Cutting an eight-site piece of the triangular lattice into fragments: lower bounds in the attractive Hubbard model

The sites, with one orbital each, lie on a triangular grid:

 1   2   3   4   5
   6   7   8

The 12 nearest-neighbour bonds are 1–2–3–4–5, 6–7–8, 1–6, 2–6, 2–7, 3–7, 3–8 and 4–8. The Hamiltonian is H = −t Σ hᵢⱼ + U Σ nᵢ↑nᵢ↓, where hᵢⱼ = Σσ (c†ᵢσ cⱼσ + h.c.) hops along a bond. Here t = 1 and U = −4, so energies are in units of t.

We bound E₀, the lowest energy of this finite lattice model with six electrons, using interacting pieces of at most five sites.

Bounds are rounded outwards (lower ones down, upper ones up). Gaps and percentages come from the printed numbers.

From above, the best determinant found gives −17.061 and a Lanczos vector of spin 0 over 3136 determinants gives E₀ ≤ −18.178, with a hopping energy of −9.95. For a lower bound, put xᵢ = nᵢ − 1 and qᵢ = xᵢ²/2. Since Σxᵢ = −2, the on-site terms equal −4Σqᵢ + 4, and any multiple μ(Σxᵢ + 2) can be subtracted. If H is cut into pieces, E₀ is at least the sum of their lowest eigenvalues, each taken over all electron numbers N and spins S (Anderson's bound).

Start with the stars (a site and its neighbours). A piece that lies inside a larger one is dropped. Each term is shared equally among those of the four pieces that contain it. Here μ = 0, which leaves a constant of 4.

piece | how many | N, S | energy ≥
−(h₁₂ + h₁₆) − (1/3)(h₂₃ + h₂₇ + h₃₇) − (1/2)(h₂₆ + h₆₇) − 4q₁ − (4/3)(q₂ + q₇) − q₃ − 2q₆ | 1 | 4, 0 | −7.378
−(1/3)(h₂₃ + h₂₇ + h₃₇ + h₃₈) − (1/2)(h₃₄ + h₄₈ + h₇₈) − (4/3)(q₂ + q₇ + q₈) − q₃ − 2q₄ | 1 | 4, 0 | −5.133
−(1/3)(h₂₃ + h₂₇ + h₃₇ + h₃₈) − (1/2)(h₂₆ + h₆₇ + h₇₈) − (4/3)(q₂ + q₇ + q₈) − q₃ − 2q₆ | 1 | 4, 0 | −5.185
−(1/2)(h₃₄ + h₄₈) − (1/3)h₃₈ − h₄₅ − q₃ − 2q₄ − 4q₅ − (4/3)q₈ | 1 | 4, 0 | −5.788

So E₀ ≥ 4 − 7.378 − 5.133 − 5.185 − 5.788 = −19.484. The pieces' ground states disagree: ⟨h₂₇⟩ is 0.53 in {1, 2, 3, 6, 7} but 1.11 in {2, 3, 4, 7, 8} (the trial state has 0.73), and ⟨q₂⟩ is 0.352 in {1, 2, 3, 6, 7} but 0.410 in {2, 3, 4, 7, 8} (the trial state has 0.366). Moving a little of a term to the piece where it contributes the higher energy raises the sum.

The next table tunes the shares, then adds a free-electron piece that spans the whole graph (its minimum is −Σ|one-electron levels|), and then lets overlapping pieces trade terms Sᵢ·Sⱼ, xᵢxⱼ and longer hops that cancel in the sum. Each entry has its own tuned μ. A linking piece is a bond that those rings miss, with its neighbours if that makes at most six.

pieces | how many | sites in each | equal | tuned | free piece | trades | gap/hopping energy | seconds
bonds | 12 | 2 | −27.406 | −26.461 | −21.540 | −21.540 | 34% | 1.4
stars | 4 | 4–5 | −19.318 | −18.637 | −18.637 | −18.559 | 3.8% | 1.6
connected triples | 18 | 3 | −23.360 | −22.171 | −20.578 | −20.057 | 19% | 3.5
connected sets of four | 24 | 4 | −22.059 | −19.382 | −19.324 | −19.100 | 9.3% | 9.5
fused triangles (joined in pairs where they share a bond) with linking pieces | 5 | 4 | −19.933 | −19.397 | −19.327 | −19.161 | 9.9% | 1.1

For the stars, the three steps remove 60%, 0% and 7% of the equal shares' gap.

Here is a whole certificate on the stars, with the shares from the column “tuned” rounded. Here μ = −0.04, which leaves a constant of 4.08. A piece's slack is its mean in the trial state less its bound.

piece | copies | N, S | energy ≥ | slack
−(h₁₂ + h₁₆) − 0.49h₂₃ − 0.97h₂₆ − 0.67h₂₇ − 0.21h₃₇ − 0.85h₆₇ − 4q₁ − 3.99q₂ + 0.17q₃ − 4.04q₆ − 1.13q₇ + 0.04x₁ − 0.02x₂ + 0.1x₃ + 0.02(x₆ + x₇) | 1 | 4, 0 | −9.346 | 0.109
−0.43h₂₃ − 0.19h₂₇ − 0.58h₃₄ − 0.62h₃₇ − 0.89h₃₈ − 0.51h₄₈ − 0.8h₇₈ + 0.13q₂ − 3.87q₃ − 0.64q₄ − 1.68q₇ − 3.67q₈ + 0.08x₂ − 0.04x₃ + 0.02x₄ − 0.01x₇ + 0.01x₈ | 1 | 4, 0 | −7.040 | 0.220
−0.08h₂₃ − 0.03h₂₆ − 0.14h₂₇ − 0.17h₃₇ − 0.09h₃₈ − 0.15h₆₇ − 0.2h₇₈ − 0.14q₂ − 0.36q₃ + 0.04q₆ − 1.19q₇ − 0.23q₈ − 0.02x₂ − 0.01x₃ + 0.02x₆ + 0.03(x₇ + x₈) | 1 | 4, 0 | −1.431 | 0.071
−0.42h₃₄ − 0.02h₃₈ − h₄₅ − 0.49h₄₈ + 0.06q₃ − 3.36q₄ − 4q₅ − 0.1q₈ − 0.01x₃ + 0.02x₄ + 0.04x₅ | 1 | 2, 0 | −4.910 | 0.067

So E₀ ≥ 4.08 − 9.346 − 7.040 − 1.431 − 4.910 = −18.647. The slacks add up to 0.467, which is this certificate's gap up to rounding, and 47% of that lies in the piece on {2, 3, 4, 7, 8}. The best entry in the table of all the cuts gives −18.559 ≤ E₀ ≤ −18.178.